Moment hierarchy for the spin-1 Heisenberg model on the square-octagon lattice, J = (−1, 0.5)

Spins 1 sit on the infinite square-octagon lattice (4.8²). Its 2D cell has four sites (A1 to A4), and A4(0,−1) is A4 shifted by (0,−1) cells. Each cell's six bonds form two symmetry classes:
class 1, J₁ = −1: A1–A2, A1–A3, A2–A4, A3–A4 (making squares)
class 2, J₂ = 0.5: A1–A4(0,−1), A2–A3(1,0) (making dimers)
H = Σ J Sᵢ·Sⱼ counts each bond once, with ħ = 1. Bound the ground-state energy per site, e.

Bounds and proved ranges are rounded outwards (lower ends down, upper ends up), and a tiny safety margin can shift even round values. Gaps and percentages come from the printed numbers.

Let c₁, c₂ be the means of ⟨S·S⟩ over each class. Then e = −c₁ + 0.25 c₂. Adding angular momenta shows −c₁ ≥ −1 on a bond and c₂ ≥ −2 on a bond. Multiplying by 1 and 0.25 and summing gives e ≥ −1.5000.

Any state bounds e from above. These repeat a unit along the given cell vectors, perhaps with commuting or disjoint gates on top, so that interval arithmetic can evaluate them on the infinite lattice.
optimized unit | repeated by | e ≤
eight unentangled spins | (1,1) (1,−1) | −1.25 + 10⁻⁶
eight spins with 12 commuting gates exp(−iθSᶻSᶻ), one a bond, in local axes | (1,1) (1,−1) | −1.2775
one 8-site cluster | (1,1) (1,−1) | −1.2593
one 8-site cluster joined by two 3-site and one 2-site gate | (1,1) (1,−1) | −1.2822

The matrix ⟨P†Q⟩ over any list of operators is positive semidefinite in every state. A ground state averaged over symmetries keeps its energy, so entries can be equated under translations and 8 point operations, and many vanish or coincide by spin symmetries and time reversal. Optimizing over the remaining entries, or moments, is a semidefinite program, whose dual certificate is verified in interval arithmetic. The list is centred on A1, with 1 included, and reach is the sum of an operator's sites' distances from the centre, in bonds. For example, with A1, A2, A4(0,−1) as sites 0 to 2, the matrix's real part, summed over components, includes
P \ Q | S₀ | S₁ | S₂ | iS₀×S₁ | iS₀×S₂
S₀ | 2 | c₁ | c₂ | −c₁ | −c₂
S₁ | c₁ | 2 | ⟨S₁·S₂⟩ | c₁ | 0
S₂ | c₂ | ⟨S₁·S₂⟩ | 2 | 0 | c₂
iS₀×S₁ | −c₁ | c₁ | 0 | 4 − c₁ − ⟨(S₀·S₁)²⟩ | 2⟨S₁·S₂⟩ − Re⟨(S₀·S₁)(S₀·S₂)⟩
iS₀×S₂ | −c₂ | 0 | c₂ | 2⟨S₁·S₂⟩ − Re⟨(S₀·S₁)(S₀·S₂)⟩ | 4 − c₂ − ⟨(S₀·S₂)²⟩

rung | operators added (how many) | moments | e ≥ | relative gap to −1.2822 | uncertified c₁, c₂ | seconds
1 | Sᵢ to reach 1 (4) | 4 | −2.5001 | 95% | 2.00, −2.00 | <0.1
2 | Sᵢ to reach 8 (97) | 128 | −2.5001 | 95% | 2.00, −2.00 | 0.1
3 | Sᵢ·Sⱼ on bonds to reach 9 (51) | 218 | −2.5001 | 95% | 2.00, −2.00 | 0.2
4 | Sᵢ×Sⱼ on bonds to reach 9 (51) | 389 | −1.3247 | 3.3% | 0.98, −1.40 | 0.7
5 | rank-2 SᵢSⱼ on bonds to reach 9 (51) | 389 | −1.3247 | 3.3% | 0.98, −1.40 | 0.7
6 | products of spins two steps apart to reach 4 (60) | 840 | −1.3043 | 1.7% | 0.97, −1.32 | 2
7 | three-spin products to reach 4 (40) | 1398 | −1.2986 | 1.3% | 0.97, −1.30 | 3
8 | Sᵢ·Sⱼ on bonds to reach 15 (129); Sᵢ×Sⱼ on bonds to reach 15 (129); rank-2 SᵢSⱼ on bonds to reach 15 (129); products of spins two steps apart to reach 12 (420); three-spin products to reach 10 (192) | 5890 | −1.2970 | 1.2% | 0.97, −1.29 | 180
Rank 2 is the symmetric traceless part of the tensor product, and pairs two steps apart get all three products. Three-spin products live on connected triples, as Sᵢ(Sⱼ·Sₖ) and Sᵢ·(Sⱼ×Sₖ). The levels of a bond require −c₁ ≥ −1, but rungs 1, 2 and 3 have −2.00, −2.00 and −2.00. Rung 4 has −0.98.

Starting from rung 7's −1.2986, each group of operators is either dropped or extended by one shell, and the extensions' gains were used to choose rung 8:
operators | e ≥ if dropped | next reach (how many) | moments | e ≥ if extended
Sᵢ | −1.3134 | not run | – | –
Sᵢ·Sⱼ on bonds | −1.2998 | 11 (72) | 1478 | −1.2986
Sᵢ×Sⱼ on bonds | −1.3168 | 11 (72) | 1557 | −1.2984
rank-2 SᵢSⱼ on bonds | −1.2986 | 11 (72) | 1637 | −1.2986
products of spins two steps apart | −1.3075 | 6 (120) | 1687 | −1.2981
three-spin products | −1.3043 | 5 (52) | 1531 | −1.2985
Dropping Sᵢ×Sⱼ on bonds costs most, 0.0182 or 111% of that rung's gap. Of the extensions that were run, that of products of spins two steps apart gains most, 0.0005 or 3.0% of that rung's gap.

Rung 8 raises the −1.5000 worked out above to −1.2970, with a separate certificate that isn't printed. So −1.2970 ≤ e ≤ −1.2822, which is 0.0322 to 0.0470 below the unentangled state's −1.25. Quantum Monte Carlo on 1024 sites at temperature 1/20 gives an uncertified −1.2904 ± 0.0002, 45% of the way from the lower bound to the upper. Minimizing and maximizing a mean under rung 7 and e ≤ −1.2822 bounds it too.
symmetry-averaged mean | rung 8, uncertified | best trial state | proved range
c₁ | 0.974 | 0.973 | ≥ 0.921
c₂ | −1.293 | −1.235 | −1.444 to −1.136
S·S on A1–A4 (2 steps) | 0.963 | not run | ≥ 0.870
S·S on A1–A2(−1,0) (2 steps) | −1.051 | not run | −1.114 to −0.961
S·S on A1–A1(1,0) (3 steps) | −1.014 | not run | −1.165 to −0.817 (valid, but the solve stopped short)
S·S on A1–A1(0,1) (3 steps) | −1.011 | not run | −1.159 to −0.827
S·S on A1–A4(1,−1) (4 steps) | 0.981 | not run | not run

At other values of the spin S, rung 7 and a state with commuting gates, its repeating unit and angles chosen afresh for each row, give these bounds, beside the rung's uncertified means, all divided by S²:
S | e/S² ≥ | e/S² ≤ | relative gap | c₁ | c₂ | S·S on A1–A4
1/2 | −1.3632 | −1.3124 | 3.9% | 0.93 | −1.74 | 0.90
3/2 | −1.2801 | −1.2677 | 0.98% | 0.98 | −1.18 | 0.98
2 | −1.2717 | −1.2631 | 0.68% | 0.99 | −1.13 | 0.98
5/2 | −1.2670 | −1.2603 | 0.53% | 0.99 | −1.10 | 0.99
3 | −1.2639 | −1.2585 | 0.43% | 0.99 | −1.08 | 0.99